Confining the equilibrium size of ³Πu in two electrons on four charges 3/4 (line)

Two electrons move in the continuum around fixed point charges: X(1), X(2), X(3) and X(4) lie on a line in that order, with spacing R. In atomic units Ĥ = h₁ + h₂ + 1/r₁₂ + C/R, with h = −∇²/2 − (3/4)/r_X(1) − (3/4)/r_X(2) − (3/4)/r_X(3) − (3/4)/r_X(4). Here C/R is the centres' exact repulsion, so C is 3·(9/16)/1 + 2·(9/16)/2 + (9/16)/3 = 2.4375. The point group is D∞h, of whose rotations about the z axis only multiples of 45° are used to sort the states. E(R) is the lowest level in ³Πu (transforming like x) or ³Φu. Where is its minimum, with the shape held fixed?

Bounds are rounded outwards (lower ones down, upper ones up), and each chord's constant term comes from its rounded slope. Gaps and the percentage come from the printed numbers, and the gaps are rounded up.

At each size, h is replaced by certified lower bounds on its levels, and 1/r₁₂ by the smaller (Q r₁₂ Q)⁻¹ on a set Q of orbital pairs. That is Bazley's lower bound on E, and it also gives a ρ below the next level. A normalized ψ of K correlated Gaussians gives the upper bound λ, with residual r = (Ĥ − λ)ψ. For a shift c that makes Ĥ + c positive, (Ĥ − E)(Ĥ − ρ)/(Ĥ + c) ≥ 0. This weighted form of Temple's inequality puts E within the gap μ(ρ + c)/(ρ − λ) of λ, for a certified μ ≥ ⟨r|(Ĥ + c)⁻¹|r⟩, rounded up far enough to cover the rounding of λ. An uncertified scan with a small basis locates the well and guides the choice of sizes. At R = 3.32, where ρ = −0.373 and c = 2.096:

K | λ | weighted gap
8 | −0.4335 | 0.00740·1.723/0.0605 ≤ 0.2108
16 | −0.4369 | 0.00268·1.723/0.0639 ≤ 0.0723
32 | −0.4379 | 0.000473·1.723/0.0649 ≤ 0.0126
64 | −0.43813 | 8.51×10⁻⁵·1.723/0.06513 ≤ 0.00226
128 | −0.438166 | 1.25×10⁻⁵·1.723/0.065166 ≤ 0.000331
256 | −0.4381703 | 3.16×10⁻⁶·1.723/0.0651703 ≤ 0.0000836

The well's lowest upper bound is U = −0.4381703, at R = 3.32. Other sizes, each with its own c, can do with fewer Gaussians where they lie well above that:

R | Bazley | ρ | K | λ | weighted gap | best lower bound L | seconds
1.5 | −0.2710 | −0.109 | 8 | −0.2633 | 0.00601·2.626/0.1543 ≤ 0.1023 | −0.2710 | 18
2.6 | −0.4302 | −0.342 | 128 | −0.427717 | 1.34×10⁻⁵·1.811/0.085717 ≤ 0.000284 | −0.428001 | 54
3.08 | −0.4405 | −0.367 | 256 | −0.4373346 | 3.27×10⁻⁶·1.752/0.0703346 ≤ 0.0000815 | −0.4374161 | 140
3.22 | −0.4408 | −0.371 | 256 | −0.4380414 | 3.71×10⁻⁶·1.743/0.0670414 ≤ 0.0000965 | −0.4381379 | 140
3.32 | −0.4408 | −0.373 | 256 | −0.4381703 | 3.16×10⁻⁶·1.723/0.0651703 ≤ 0.0000836 | −0.4382539 | 160
3.43 | −0.4405 | −0.376 | 256 | −0.4380160 | 3.50×10⁻⁶·1.724/0.0620160 ≤ 0.0000973 | −0.4381133 | 150
3.6 | −0.4397 | −0.378 | 256 | −0.4372891 | 3.42×10⁻⁶·1.715/0.0592891 ≤ 0.0000990 | −0.4373881 | 150
4.2 | −0.4338 | −0.412 | 256 | −0.431882 | 4.38×10⁻⁶·1.698/0.019882 ≤ 0.000375 | −0.432257 | 140
6 | −0.4134 | −0.396 | 16 | −0.4102 | 0.00263·1.788/0.0142 ≤ 0.3312 | −0.4134 | 19
10 | −0.4528 | −0.454 | 32 | −0.389 | no bound | −0.4528 | 26

Scaling lengths by R turns R²Ĥ into a kinetic energy plus R times a fixed potential, so R²E is concave and lies above its chords. Between sizes a and b, R²(E − U) is therefore at least its own chord less |U|(R − a)(b − R). Give each size with L > U the reach w = R√((L − U)/|U|), rounded down. By Cauchy–Schwarz, E stays above U between two sizes whose reaches add up to more than the step between them:

R | L − U | w | w + next w, against the step
1.5 | 0.1671703 | 0.926 | 1.322 > 1.1
2.6 | 0.0101693 | 0.396 | 0.523 > 0.48
3.08 | 0.0007542 | 0.127 | 0.1546 > 0.14
3.22 | 0.0000324 | 0.0276 | —
3.32 | −0.0000836 | no reach | —
3.43 | 0.0000570 | 0.0391 | 0.1911 > 0.17
3.6 | 0.0007822 | 0.152 | 0.639 > 0.6
4.2 | 0.0059133 | 0.487 | 1.907 > 1.8
6 | 0.0247703 | 1.42 | —
10 | −0.0146297 | no reach | —

For small R, uniting the centres and dropping the electrons' repulsion (1s 2s, charge 3) gives E ≥ −5.625 + 2.4375/R, which is at least 0.46 up to R = 0.4. Its reach there is 0.572, and 1.498 > 1.1 joins it to R = 1.5. Over R ≤ 6, then, E is lowest between R = 3.22 and 3.43 (±3.2%), which proves a local minimum. The chords there, rounded down to R²E ≥ 4.7250404 − 2.8782079R and 4.9407351 − 2.9431762R, keep E above −0.438308 and −0.438310, so that minimum is in [−0.438310, −0.4381703]. Reaching R = 6 from there costs at least 0.0247703. The minimum is at least 0.124190 above separated centres with one 1s electron on a charge 3/4 and one 1s electron on another charge 3/4 (−9/32 − 9/32 = −0.5625). Bazley's bounds alone first exceed U at R = 2.6 and 4.2, going outwards.